Temple's bound with a proved gap for a 14-site piece of the square lattice in the Hubbard model

The sites, with one orbital each, lie on a square grid:

 1   2
 3   4   5   6
     7   8   9  10
    11  12      13  14

The 17 nearest-neighbour bonds are 1–2, 3–4–5–6, 7–8–9–10, 11–12, 13–14, 1–3, 2–4, 4–7, 5–8, 6–9, 7–11, 8–12 and 10–13. The Hamiltonian is H = −t Σ hᵢⱼ + U Σ nᵢ↑nᵢ↓, where hᵢⱼ = Σσ (c†ᵢσ cⱼσ + h.c.) hops along a bond. Here t = 1 and U = 6, so energies are in units of t.

With three electrons and total spin 1/2, this finite lattice model has 910 multiplets, with energies E₀ ≤ E₁ ≤ …. We bound E₀ from both sides, using only products of the Hamiltonian with vectors.

Bounds are rounded outwards: lower ones (including Temple's ρ) down, and upper ones (the mean energies) up. Differences and percentages come from the printed numbers.

Temple's inequality says that a state with mean energy m and variance σ² gives E₀ ≥ m − σ²/(ρ − m), provided that m < ρ ≤ E₁. It follows from ⟨(H − E₀)(H − ρ)⟩ ≥ 0. A Ritz value for E₁ is an upper bound, so it can't serve as ρ. But the repulsion is positive, so no level Eⱼ falls as U grows, and at U = 0 all are known. The one-electron levels are ±2.835, ±2.003, ±1.642, ±1.292, ±0.709, ±0.287 and 0 (twice). Listing their occupations from the lowest up, the free doublets begin:

level | occupations | energy
E₀ | 21 | −7.673
E₁ | 201 | −7.312
E₂ | 2001 | −6.962
E₃ | 12 | −6.841
E₄–E₅ | 111 | −6.480

The free E₁ gives ρ = −7.312, but at U = 6 the best trial state has m = −7.1178363, which is above it. So start from E₂ ≥ −6.963 and raise U in steps, with the start and the steps planned from the numerical low spectrum up to the final U. Eⱼ ≥ x means that at most j levels lie below x, so finding i of them in a window under x leaves at most j − i below the window, there and at all larger U. Residuals verify each value to 10⁻⁴ (<0.01 s in all, without the planning).

U | known | eigenvalues found below that | conclusion
3.4 | E₂ ≥ −6.963 | −6.9660 | E₁ ≥ −6.967

So ρ = −6.967 is valid at U = 6. The trial states are Lanczos vectors grown from the free ground doublet, which has Σ⟨nᵢ↑nᵢ↓⟩ = 0.00303 + 2×0.00674 + 0.05115 + 0.02199 + 0.00525 + 0.02052 + 0.05552 + 0.01713 + 0.00119 + 0.00237 + 0.00452 + 0.00008 + 0.000002 ≈ 0.19623, and so m ≈ −7.673 + 6×0.19623. The tridiagonal matrix begins with −6.50, 3.68, −0.38, 0.12, 1.95 on its diagonal and 2.38, 2.72, 3.17, 4.11 beside it. Lehmann's bound is Temple's for the vector of the same Krylov space that makes it highest. Widths are shares of the 0.623 that m gains in all.

Lanczos steps | m ≥ E₀ | σ² | ρ − m | Temple | width | Lehmann | width
0 | −6.495 | 5.68 | −0.472 | no bound | – | no bound | –
1 | −7.0258 | 0.349 | 0.0588 | −13.0 | 959% | −12.8 | 927%
2 | −7.083 | 0.0940 | 0.116 | −7.90 | 131% | −7.73 | 104%
3 | −7.100 | 0.0502 | 0.133 | −7.48 | 61% | −7.33 | 37%
4 | −7.1083 | 0.0220 | 0.1413 | −7.27 | 26% | −7.198 | 14%
6 | −7.114 | 0.00746 | 0.147 | −7.165 | 8.2% | −7.137 | 3.7%
8 | −7.1163 | 0.00246 | 0.1493 | −7.133 | 2.7% | −7.1229 | 1.1%
10 | −7.11706 | 0.001192 | 0.15006 | −7.1251 | 1.3% | −7.1195 | 0.39%
12 | −7.11748 | 0.000658 | 0.15048 | −7.1219 | 0.71% | −7.1186 | 0.18%
15 | −7.11774 | 0.000201 | 0.15074 | −7.1191 | 0.22% | −7.11807 | 0.053%
20 | −7.1178363 | 0.0000072 | 0.1508363 | −7.117885 | 0.0078% | −7.117861 | 0.0040%

Taking E₀ ≈ −7.1178363, after four steps the upper bound is off by 0.0095 and Temple's by 0.15. The inequality allows the admixed states to sit at ρ, 0.151 above E₀, while their typical excitation energy σ²/(m − E₀) is 0.0220/0.0095 ≈ 2.3. The numerical E₁ ≈ −6.860 in place of ρ would narrow Temple's last bracket by a factor of 1.71. Temple's last bound is −7.117885, and Lehmann's best gives −7.117861 ≤ E₀ ≤ −7.1178363. This doublet is nondegenerate, with the next at least 0.1508363 higher.